Lowest level of a decomino with free and hard walls

· · A B ·
C D E F G
H I · · ·
J · · · ·

In the union of these 10 unit squares, a particle has the energy ∫|∇ψ|² + ∮αψ², so that ∂ψ/∂n + αψ = 0 on the boundary. Here α = ∞ (hard, ψ = 0) along the right of I; and α = 0 (free, or Neumann) on every other wall. Bound the lowest eigenvalue λ, in the continuum. How does λ respond to a change of one wall?

Bounds are rounded outwards (lower ones down, upper ones up). Gaps come from the printed bounds.

Along a straight run of squares, the energy per unit probability is at least the lowest level of an interval with the same length and end coefficients.

direction | runs | length | α at the ends | level ≥
along x | AB | 2 | 0, 0 | 0
along x | CDEFG | 5 | 0, 0 | 0
along x | HI | 2 | 0, ∞ | 0.6168
along x | J | 1 | 0, 0 | 0
along y | AE, BF, DI | 2 | 0, 0 | 0
along y | CHJ | 3 | 0, 0 | 0
along y | G | 1 | 0, 0 | 0

No square's two runs are cheaper than A's, so slicing gives only λ ≥ 0.

From above, try a piecewise bilinear ψ with these corner values:

 ·  · 14 15 16  ·
 4  4 10 14 17 19
 4  4  0 13 18 19
 4  3  0  ·  ·  ·
 4  4  ·  ·  ·  ·

Summed over A to J, ∫|∇ψ|² = (84 + 28 + 0 + 256 + 696 + 100 + 16 + 4 + 76 + 4)/6 = 632/3 and ∫ψ² = (6360 + 8662 + 576 + 832 + 3408 + 8698 + 11998 + 508 + 148 + 508)/36 = 20849/18. So λ ≤ 3792/20849 ≤ 0.1819.

Hersch's method gives each shared edge its own number p, and adds p∫ψ² over that edge to the energy on one side and −p∫ψ² on the other, which changes nothing in total. Each square then separates into intervals with these Robin coefficients at their ends (α at walls), and λ is at least the lowest square's level. The table gives each interval's two coefficients and its ground state, with rounded constants and coordinates measured within the square, and adds up the exact levels, each rounded down.

square | x ends: ground state | y ends: ground state | level ≥
A | (0, −0.09): cosh(0.305x) | (0.19, 0): cos(0.423(1−y)) | −0.0928 + 0.1785 = 0.0857
B | (0.09, 0): cos(0.296(1−x)) | (−0.01, 0): cosh(0.100(1−y)) | 0.0873 − 0.0101 = 0.0772
C | (0, −0.03): cosh(0.174x) | (0.12, 0): cos(0.340(1−y)) | −0.0304 + 0.1153 = 0.0849
D | (0.03, −0.6): cosh(0.848x + 0.035) | (1.12, 0): cos(0.896(1−y)) | −0.7184 + 0.8028 = 0.0844
E | (0.6, −0.17): cos(0.535x − 0.84) | (0, −0.19): cosh(0.450y) | 0.2861 − 0.2027 = 0.0834
F | (0.17, −0.08): cos(0.272x − 0.56) | (0, 0.01): cos(0.0998y) | 0.0741 + 0.0099 = 0.0840
G | (0.08, 0): cos(0.279(1−x)) | (0, 0): 1 | 0.0779
H | (0, 0.32): cos(0.537x) | (−0.08, −0.12): cosh(0.451y − 0.18) | 0.2886 − 0.2039 = 0.0847
I | (−0.32, ∞): sin(1.34(1−x)) | (0, −1.12): cosh(1.30y) | 1.7839 − 1.6895 = 0.0944
J | (0, 0): 1 | (0, 0.08): cos(0.279y) | 0.0779

Hence λ ≥ 0.0772, set by B. Subdividing tightens this. Each row below uses the optimal p on its grid for the lower bound, and Rayleigh–Ritz with piecewise biquadratic functions for the upper one. Graded parts grow as 1:3:5:… from both ends.

parts per side | numbers p | functions | lower | upper | gap/upper | time
1 | 11 | 56 | 0.0818 | 0.1481 | 45% | 5 ms
2 equal | 62 | 192 | 0.0957 | 0.1383 | 31% | 10 ms
4 graded | 284 | 704 | 0.1101 | 0.1296 | 15% | 20 ms
8 graded | 1208 | 2688 | 0.1178 | 0.1262 | 6.7% | 80 ms
16 graded | 4976 | 10496 | 0.1214 | 0.1249 | 2.8% | 0.4 s

With a single wall changed, the same two methods give these enclosures of λ, for six of the twelve walls.

wall | α | lower | upper
left of CHJ | 0 → ∞ | 0.1403 | 0.1443
top of AB | 0 → ∞ | 0.3243 | 0.3284
right of G | 0 → ∞ | 0.2608 | 0.2679
bottom of EFG | 0 → ∞ | 0.3472 | 0.3480
top of G | 0 → ∞ | 0.2980 | 0.3061
top of CD | 0 → ∞ | 0.2118 | 0.2204